Intermediate Hamiltonians for a potential that changes its power

In the continuum in three dimensions, H = −∇² + V(r) (ħ = 1, mass ½), with V(r) = 4r³/(1 + r). Bound the lowest level E with ℓ = 0 and with ℓ = 1, by splitting off a solvable harmonic Hamiltonian H₀ and projecting the rest on N functions. Errors, in brackets, are relative to the kinetic energy.

Bounds are rounded outwards (lower ones down, upper ones up). Errors come from the printed numbers.

Write H = H₀ + W with W > 0. By Cauchy–Schwarz, W ≥ Σ|i⟩(B⁻¹)ᵢⱼ⟨j| for any N functions, where Bᵢⱼ = ⟨i|1/W|j⟩. Bazley takes H₀'s lowest eigenstates, so the levels are bounded below by those of an N×N matrix, but capped at the first level of H₀ that is left out. Ritz's upper bound uses ⟨i|W|j⟩ in place of B⁻¹. Integrals and eigenvalues are enclosed in interval arithmetic, and errors are measured from the middle of a validated node count's interval. The tables give that matrix's lowest eigenvalue, the cap, and the resulting bounds.

For ℓ = 0, 4.38081131 < E < 4.38081133, with a kinetic energy near 2.42, and the next level is between 11.096662 and 11.096663, with a kinetic energy near 6.02. The base potential 2.56r² − 1.4 leaves W = 1.4 − 2.56r² + 4r³/(1 + r). H₀'s levels begin 3.4, 9.8 and 16.2, and its first two reduced radial functions are r e^(−4r²/5) and (1 − 16r²/15)r e^(−4r²/5). In the first, ⟨1/W⟩ ≈ 1.0416271, whose inverse 0.960036 replaces ⟨W⟩ ≈ 0.983047. For N = 2, with normalized functions, B ≈ [[1.041627, 0.002970192], [0.002970192, 0.8276397]] and B⁻¹ ≈ [[0.960046, −0.00344537], [−0.00344537, 1.20827]].
N | matrix's lowest | cap | lower | Ritz | lower, next level
1 | 4.3600 | 9.8 | 4.360 (0.86%) | 4.3831 (0.095%) | 9.80 (22%)
2 | 4.3600 | 16.2 | 4.360 (0.86%) | 4.3830 (0.090%) | 11.008 (1.5%)
3 | 4.37731 | 22.6 | 4.3773 (0.15%) | 4.38108 (0.011%) | 11.064 (0.54%)
4 | 4.380092 | 29 | 4.38009 (0.030%) | 4.380851 (0.0016%) | 11.0870 (0.16%)
6 | 4.380707 | 41.8 | 4.38070 (0.0046%) | 4.3808150 (0.00015%) | 11.09607 (0.0098%)

Lowering the base to 2.56r² − 11 makes W more nearly constant, but lowers the caps. In its lowest state, ⟨1/W⟩ ≈ 0.09451578, whose inverse 10.580244 replaces ⟨W⟩ ≈ 10.58305. For N = 2, with normalized functions, B ≈ [[0.094515781, 0.00022223493], [0.00022223493, 0.091700942]] and B⁻¹ ≈ [[10.580304, −0.025641101], [−0.025641101, 10.905076]].
N | matrix's lowest | cap | lower | Ritz | lower, next level
1 | 4.380244 | 0.2 | 0.20 (173%) | 4.3831 (0.095%) | 0.2 (181%)
2 | 4.380206 | 6.6 | 4.38020 (0.025%) | 4.3830 (0.090%) | 6.60 (75%)
3 | 4.380579 | 13 | 4.38057 (0.010%) | 4.38108 (0.011%) | 11.0955 (0.019%)
4 | 4.3807497 | 19.4 | 4.380749 (0.0026%) | 4.380851 (0.0016%) | 11.09598 (0.011%)
6 | 4.3808007 | 32.2 | 4.380800 (0.00047%) | 4.3808150 (0.00015%) | 11.096603 (0.00099%)
The cap sets the lower bound on E at N = 1.
The lowered base gives the better lower bound on E at N = 2, 3, 4 and 6.

For ℓ = 1, 7.59858044 < E < 7.59858045, with a kinetic energy near 4.16, and the next level is between 14.510435 and 14.510437, with a kinetic energy near 7.83. With the base 2.56r² − 1.4, H₀'s levels begin 6.6, 13 and 19.4, and its first two reduced radial functions are r²e^(−4r²/5) and (1 − 16r²/25)r²e^(−4r²/5). In the first, ⟨1/W⟩ ≈ 1.039202, whose inverse 0.962277 replaces ⟨W⟩ ≈ 1.00759. For N = 2, with normalized functions, B ≈ [[1.039202, 0.1361044], [0.1361044, 0.7565882]] and B⁻¹ ≈ [[0.985496, −0.177283], [−0.177283, 1.35361]].
N | matrix's lowest | cap | lower | Ritz | lower, next level
1 | 7.5623 | 13 | 7.562 (0.88%) | 7.6076 (0.22%) | 13.00 (19%)
2 | 7.5809 | 19.4 | 7.580 (0.45%) | 7.6004 (0.044%) | 14.35 (2.0%)
3 | 7.59496 | 25.8 | 7.5949 (0.088%) | 7.59888 (0.0072%) | 14.485 (0.32%)
4 | 7.597958 | 32.2 | 7.59795 (0.015%) | 7.598619 (0.00093%) | 14.500 (0.13%)
6 | 7.5985189 | 45 | 7.598518 (0.0015%) | 7.5985828 (0.000057%) | 14.50991 (0.0067%)

Lowering the base to 2.56r² − 11 makes W more nearly constant, but lowers the caps. In its lowest state, ⟨1/W⟩ ≈ 0.0943343, whose inverse 10.6006 replaces ⟨W⟩ ≈ 10.6076. For N = 2, with normalized functions, B ≈ [[0.0943343271, 0.00183764162], [0.00183764162, 0.0899102552]] and B⁻¹ ≈ [[10.6048173, −0.216747841], [−0.216747841, 11.1266318]].
N | matrix's lowest | cap | lower | Ritz | lower, next level
1 | 7.60060 | 3.4 | 3.40 (101%) | 7.6076 (0.22%) | 3.4 (142%)
2 | 7.598037 | 9.8 | 7.59803 (0.013%) | 7.6004 (0.044%) | 9.80 (60%)
3 | 7.598333 | 16.2 | 7.59833 (0.0060%) | 7.59888 (0.0072%) | 14.50949 (0.012%)
4 | 7.5985253 | 22.6 | 7.598525 (0.0013%) | 7.598619 (0.00093%) | 14.50971 (0.0093%)
6 | 7.59857403 | 35.4 | 7.5985740 (0.00015%) | 7.5985828 (0.000057%) | 14.510382 (0.00069%)
The cap sets the lower bound on E at N = 1.
The lowered base gives the better lower bound on E at N = 2, 3, 4 and 6.